Weighted clusters for the spin-1/2 XXZ model on the J₁–J₂ honeycomb lattice, J = (1, 0.8), Δ = −0.25

Spins 1/2 sit on the infinite J₁–J₂ honeycomb lattice. Its 2D cell has two sites (A1, A2), and A2(−1,0) is A2 shifted by (−1,0) cells. Each cell's nine bonds form two symmetry classes:
class 1, J₁ = 1: A1–A2, A1–A2(−1,0), A1–A2(0,−1) (first neighbours, making a connected net)
class 2, J₂ = 0.8: A1–A1(1,0), A1–A1(0,1), A1–A1(1,−1), A2–A2(1,0), A2–A2(0,1), A2–A2(1,−1) (second neighbours, making separate nets)
H = Σ J (SˣᵢSˣⱼ + SʸᵢSʸⱼ + Δ SᶻᵢSᶻⱼ) counts each bond once, with Δ = −0.25 and ħ = 1. Bound the ground-state energy per site, e.

Bounds are rounded outwards (lower ones down, upper ones up). Unless stated otherwise, gaps and percentages come from the printed numbers.

Let t₁, t₂ be the means of ⟨SˣSˣ + SʸSʸ⟩ over each class and z₁, z₂ those of ⟨SᶻSᶻ⟩ over each class. Then e = 1.5 t₁ + 2.4 t₂ − 0.375 z₁ − 0.6 z₂. One bond splits by its total Sᶻ, with levels −0.4375, 0.5625, −0.0625 in class 1; −0.35, 0.45, −0.05 in class 2. Term by term, e ≥ −(3/2) × 0.4375 − 3 × 0.35 > −1.7063.

Any state bounds e from above. These repeat a unit along the given cell vectors, perhaps with commuting or disjoint gates on top, so that interval arithmetic can evaluate them on the infinite lattice.
optimized unit | repeated by | e ≤
ten unentangled spins | (2,−3) (1,1) | −0.3390
ten spins with 45 commuting gates exp(−iθSᶻSᶻ), one a bond, in local axes | (2,−3) (1,1) | −0.3657
one 16-site cluster | (3,−2) (1,2) | −0.3641
one 16-site cluster joined by four 4-site gates | (2,−2) (1,3) | −0.3734

For Anderson's cluster bound, spread one cell's total couplings, 3 for t₁, 4.8 for t₂, −0.75 for z₁ and −1.2 for z₂, over the matching terms in a cluster, to make an operator W. Averaged over its symmetry copies, ⟨W⟩ = 2e in the ground state, so e ≥ λ/2 for its lowest eigenvalue λ. The weights can be tuned, and other terms added with weights that cancel over equivalent places, since neither changes that average. These are six of 50 clusters tried with tuned weights, each the best trade-off of bound and simplicity in its size range, except V, picked as a weaker contrast:
I, a triangle with two of its 14 neighbours: A1, A2, A1(1,0), A1(0,1), A1(1,−1)
II, A1 with six of its nine neighbours: A1, A2(−1,0), A2(0,−1), A1(−1,0), A1(0,−1), A1(1,−1), A1(−1,1)
III, a class-2 triangle with six of its 15 neighbours: A1, A1(1,0), A1(1,−1), A2, A2(0,−1), A2(1,−1), A1(0,1), A1(0,−1), A1(2,−1)
IV, A1 with its nine neighbours and two further sites: A1, A2, A2(−1,0), A2(0,−1), A1(−1,0), A1(0,−1), A1(1,−1), A1(−1,1), A1(1,0), A1(0,1), A2(1,−1), A2(−1,1)
V, a class-2 triangle with nine of its 15 neighbours: A1, A1(1,0), A1(1,−1), A2, A2(0,−1), A2(1,−1), A1(0,1), A1(0,−1), A1(2,−1), A2(1,0), A2(−1,0), A2(1,−2)
VI, a class-1 bond with its twelve neighbours: A1, A2, A1(1,0), A1(0,1), A2(−1,0), A2(0,−1), A1(1,−1), A1(−1,1), A2(1,−1), A2(−1,1), A1(−1,0), A1(0,−1), A2(1,0), A2(0,1)

The table has certified lower bounds on e, with the number of free weights in brackets. The gap is from a row's best bound to the best trial state's energy, relative to that energy's magnitude, 0.3734.
cluster | sites | bonds by class | equal weights | tuned weights | added pair terms | added four-site terms | gap | seconds
I | 5 | 3+5 | −0.6266 | −0.5111 (6) | none free | −0.4923 (9) | 32% | 0.1
II | 7 | 6+8 | −0.5686 | −0.4621 (12) | none free | −0.4502 (39) | 21% | 0.4
III | 9 | 9+12 | −0.4618 | −0.4443 (6) | none free | −0.4395 (21) | 18% | 1
IV | 12 | 13+19 | −0.4934 | −0.4245 (32) | −0.4222 (58) | not run | 13% | 8
V | 12 | 12+18 | −0.4734 | −0.4295 (4) | −0.4279 (6) | −0.4205 (40) | 13% | 7
VI | 14 | 15+24 | −0.4962 | −0.4171 (20) | −0.4157 (38) | not run | 11% | 14
On VI, tuned weights close 64% of the gap from −0.4962 and added pair terms 1.1%.

Number the sites of V from 1 to 12. Each row's terms share its weight evenly.
for | terms | equal weight | mean in a ground state of that W | tuned weight
t₁ | 1–4, 1–5, 2–4, 2–6, 3–5, 3–6 | 1.5 | 0.084 | 2
t₁ | 1–11, 2–10, 3–12, 4–7, 5–8, 6–9 | 1.5 | −0.356 | 1
t₂ | 1–2, 1–3, 2–3, 4–5, 4–6, 5–6 | 1.6 | −0.122 | 2.2
t₂ | 1–7, 1–8, 2–7, 2–9, 3–8, 3–9, 4–10, 4–11, 5–11, 5–12, 6–10, 6–12 | 3.2 | −0.133 | 2.6
z₁ | 1–4, 1–5, 2–4, 2–6, 3–5, 3–6 | −0.375 | 0.021 | −0.75
z₁ | 1–11, 2–10, 3–12, 4–7, 5–8, 6–9 | −0.375 | −0.131 | 0
z₂ | 1–2, 1–3, 2–3, 4–5, 4–6, 5–6 | −0.4 | −0.028 | −0.7
z₂ | 1–7, 1–8, 2–7, 2–9, 3–8, 3–9, 4–10, 4–11, 5–11, 5–12, 6–10, 6–12 | −0.8 | −0.039 | −0.5
Equal weights let t₁ be −0.356 on 1–11 but 0.084 on the equivalent 1–4. Tuning gives these two terms the weights 0.17 and 0.33, and both means become −0.099 in a mixture of the tuned W's lowest states. For total Sᶻ = 0, 1, 2, 3, 4, W's lowest levels are −0.8590, −0.8408, −0.8198, −0.7632, −0.6758, and no other sector goes below the least of them. With these rounded weights, interval Cholesky factorization proves W ≥ −0.8590, so e ≥ −0.4295.

That optimum still tells apart operators that the lattice makes equivalent. Added terms equalize the sets (a) and (b) in turn.
set | added terms | mean just before its turn | weight
(a) | SˣSˣ + SʸSʸ on 1–6, 2–5, 3–4 | 0.189 | −0.14
(a) | SˣSˣ + SʸSʸ on 7–10, 7–11, 8–11, 8–12, 9–10, 9–12 | 0.214 | 0.14
(b) | Sᶻ₁Sᶻ₆, Sᶻ₂Sᶻ₅, Sᶻ₃Sᶻ₄ | −0.037 | 0.13
(b) | Sᶻ₇Sᶻ₁₀, Sᶻ₇Sᶻ₁₁, Sᶻ₈Sᶻ₁₁, Sᶻ₈Sᶻ₁₂, Sᶻ₉Sᶻ₁₀, Sᶻ₉Sᶻ₁₂ | −0.048 | −0.13
The eight earlier weights are now 1.93, 1.07, 2.05, 2.75, −0.58, −0.17, −0.4, −0.8. With this rounding, W ≥ −0.8558, so e ≥ −0.4279, a gain of 0.0016. With unrounded weights, the two steps bring 78% and 22% of the gain.

The best lower bound is the table's entry for VI with added pair terms, whose certificate isn't printed. So −0.4157 ≤ e ≤ −0.3734, which is 0.0344 to 0.0767 below the unentangled state's −0.3390. Diagonalizing 16 sites with periods (3,−2) (1,2) gives an uncertified −0.3893.
uncertified mean | optimum of cluster VI | best trial state | difference × coefficient in e
t₁ | −0.1072 | −0.1056 | 0.0024
t₂ | −0.1156 | −0.0937 | 0.0526
z₁ | −0.0238 | −0.0152 | −0.0032
z₂ | −0.0230 | −0.0069 | −0.0097
The last column adds up to 0.0421, which differs from cluster VI's gap of 0.0423 owing to rounding.

Retuning cluster IV, without added terms, at other values of Δ gives these bounds, beside its uncertified means:
Δ | e ≥ | t₁ | t₂ | z₁ | z₂
−0.85 | −0.8288 | 0.00 | 0.00 | 0.25 | 0.25
−0.65 | −0.6338 | 0.00 | 0.00 | 0.25 | 0.25
−0.45 | −0.4388 | 0.00 | 0.00 | 0.25 | 0.25
−0.05 | −0.4473 | −0.11 | −0.12 | −0.03 | −0.03
0.15 | −0.4738 | −0.11 | −0.12 | −0.03 | −0.04
0.55 | −0.5379 | −0.10 | −0.12 | −0.04 | −0.05
Used as a trial state at another Δ, the original ground state has energy e + (1.5 z₁ + 2.4 z₂)(Δ + 0.25), which can't be below that row's bound. Since e ≤ −0.3734, Δ = 0.55 gives 1.5 z₁ + 2.4 z₂ ≥ (−0.5379 + 0.3734)/0.8 ≥ −0.206 and Δ = −0.45 gives 1.5 z₁ + 2.4 z₂ ≤ (−0.4388 + 0.3734)/(−0.2) ≤ 0.327.